A Jastrow factor for the transverse-field Ising model on an open ladder of three rungs

Each site has a spin ½ with Pauli matrices X, Y, Z, and a string is a product of these. Enclose the lowest eigenvalue E₀ of
  (a) H = 2Z₁Z₂ + 2Z₁Z₃ + 2Z₂Z₄ + 2Z₃Z₄ + 2Z₃Z₅ + 2Z₄Z₆ + 2Z₅Z₆ − X₁ − X₂ − X₃ − X₄ − X₅ − X₆
  (b) H = −3Z₁Z₂ − 3Z₁Z₃ − 3Z₂Z₄ − 3Z₃Z₄ − 3Z₃Z₅ − 3Z₄Z₆ − 3Z₅Z₆ − 4X₁ − 4X₂ − 5X₃ − 5X₄ − 4X₅ − 4X₆

Bounds are rounded outwards (lower ones down, upper ones up). Percentages come from the rounded numbers as printed.

(a) Call a bond broken if its ZZ term is positive, and let ψ be the product of a factor x for each broken bond. No off-diagonal element of H is positive, so the least value of Hψ/ψ is a lower bound (Barta). Flipping a spin multiplies ψ by x for each of its bonds that breaks, and by 1/x for each that heals. Divide the size of each ZZ coupling into shares for its first and second site. Then Hψ/ψ is a sum over sites of a field term, the coefficient of X times those factors, and a bond term, the shares of the broken bonds minus those of the others. Each site can be minimized separately. Take
bond | x | shares of its two sites
1–2 | 2/5 | 1, 1
1–3 | 1/2 | 5/4, 3/4
2–4 | 1/2 | 5/4, 3/4
3–4 | 3/4 | 1, 1
3–5 | 1/2 | 3/4, 5/4
4–6 | 1/2 | 3/4, 5/4
5–6 | 2/5 | 1, 1
Each line names a site's bonds, and gives its field term plus its bond term for every pattern, in binary order with 1 for broken (00, 01, 10, 11 for two bonds):
  sites 1 (1–2, 1–3) and 2 (1–2, 2–4), x = (2/5, 1/2), shares (1, 5/4): −1/5 − 9/4, −4/5 + 1/4, −5/4 − 1/4, −5 + 9/4; least −11/4
  sites 3 (1–3, 3–4, 3–5) and 4 (2–4, 3–4, 4–6), x = (1/2, 3/4, 1/2), shares (3/4, 1, 3/4): −3/16 − 5/2, −3/4 − 1, −1/3 − 1/2, −4/3 + 1, −3/4 − 1, −3 + 1/2, −4/3 + 1, −16/3 + 5/2; least −17/6
  sites 5 (3–5, 5–6) and 6 (4–6, 5–6), x = (1/2, 2/5), shares (5/4, 1): −1/5 − 9/4, −5/4 − 1/4, −4/5 + 1/4, −5 + 9/4; least −11/4
So E₀ ≥ −11/4 − 11/4 − 17/6 − 17/6 − 11/4 − 11/4 = −50/3 ≥ −16.6667.

For an upper bound, take these blocks side by side (unnormalized, with Z = 1 on ↑):
  |↑↑↓⟩ + |↑↓↑⟩ + 7|↑↓↓⟩ + |↓↓↓⟩ on sites 1, 2 and 3, with ⟨X₁⟩ = ⟨X₂⟩ = ⟨X₃⟩ = 7/26, ⟨Z₂⟩ = ⟨Z₃⟩ = −25/26, ⟨Z₁Z₂⟩ = ⟨Z₁Z₃⟩ = −12/13
  |↑↑↑⟩ + 7|↑↑↓⟩ + |↑↓↓⟩ + |↓↑↓⟩ on sites 4, 5 and 6, with ⟨X₄⟩ = ⟨X₅⟩ = ⟨X₆⟩ = 7/26, ⟨Z₄⟩ = ⟨Z₅⟩ = 25/26, ⟨Z₄Z₆⟩ = ⟨Z₅Z₆⟩ = −12/13
A term's mean is the product of its parts' means in the blocks. This gives ⟨H⟩ = 2·(−12/13) + 2·(−12/13) + 2·(−25/26)·(25/26) + 2·(−25/26)·(25/26) + 2·(−25/26)·(25/26) + 2·(−12/13) + 2·(−12/13) − 7/26 − 7/26 − 7/26 − 7/26 − 7/26 − 7/26 = −4917/338 ≤ −14.5473.

Hence −16.6667 ≤ E₀ ≤ −14.5473, a gap of 15% of the trial energy's depth below the spectrum's mean (at 0). Numerically (uncertified) E₀ ≈ −14.6748, so the lower bound has 94% of the slack.

(b) Take
bond | x | shares of its two sites
1–2 | 2/3 | 3/2, 3/2
1–3 | 3/4 | 3/2, 3/2
2–4 | 3/4 | 3/2, 3/2
3–4 | 4/5 | 3/2, 3/2
3–5 | 3/4 | 3/2, 3/2
4–6 | 3/4 | 3/2, 3/2
5–6 | 2/3 | 3/2, 3/2
The site terms are
  sites 1 (1–2, 1–3) and 2 (1–2, 2–4), x = (2/3, 3/4), shares (3/2, 3/2): −2 − 3, −32/9, −9/2, −8 + 3; least −5
  sites 3 (1–3, 3–4, 3–5) and 4 (2–4, 3–4, 4–6), x = (3/4, 4/5, 3/4), shares (3/2, 3/2, 3/2): −9/4 − 9/2, −4 − 3/2, −225/64 − 3/2, −25/4 + 3/2, −4 − 3/2, −64/9 + 3/2, −25/4 + 3/2, −100/9 + 9/2; least −27/4
  sites 5 (3–5, 5–6) and 6 (4–6, 5–6), x = (3/4, 2/3), shares (3/2, 3/2): −2 − 3, −9/2, −32/9, −8 + 3; least −5
So E₀ ≥ −5 − 5 − 27/4 − 27/4 − 5 − 5 = −67/2 = −33.5.

For an upper bound, take these blocks side by side:
  |↑↑⟩ + 2|↑↓⟩ + 2|↓↑⟩ + 6|↓↓⟩ on sites 1 and 3, with ⟨X₁⟩ = ⟨X₃⟩ = 28/45, ⟨Z₁⟩ = ⟨Z₃⟩ = −7/9, ⟨Z₁Z₃⟩ = 29/45
  |↑↑⟩ + 2|↑↓⟩ + 2|↓↑⟩ + 6|↓↓⟩ on sites 2 and 4, with ⟨X₂⟩ = ⟨X₄⟩ = 28/45, ⟨Z₂⟩ = ⟨Z₄⟩ = −7/9, ⟨Z₂Z₄⟩ = 29/45
  |↑↑⟩ + 2|↑↓⟩ + 2|↓↑⟩ + 5|↓↓⟩ on sites 5 and 6, with ⟨X₅⟩ = ⟨X₆⟩ = 12/17, ⟨Z₅⟩ = ⟨Z₆⟩ = −12/17, ⟨Z₅Z₆⟩ = 9/17
This gives ⟨H⟩ = −3·(−7/9)·(−7/9) − 3·(29/45) − 3·(29/45) − 3·(−7/9)·(−7/9) − 3·(−7/9)·(−12/17) − 3·(−7/9)·(−12/17) − 3·(9/17) − 4·(28/45) − 4·(28/45) − 5·(28/45) − 5·(28/45) − 4·(12/17) − 4·(12/17) ≤ −29.2257.

Hence −33.5 ≤ E₀ ≤ −29.2257, a gap of 15% of the trial energy's depth below the spectrum's mean (at 0). Numerically E₀ ≈ −30.4321, so the lower bound has 72% of the slack.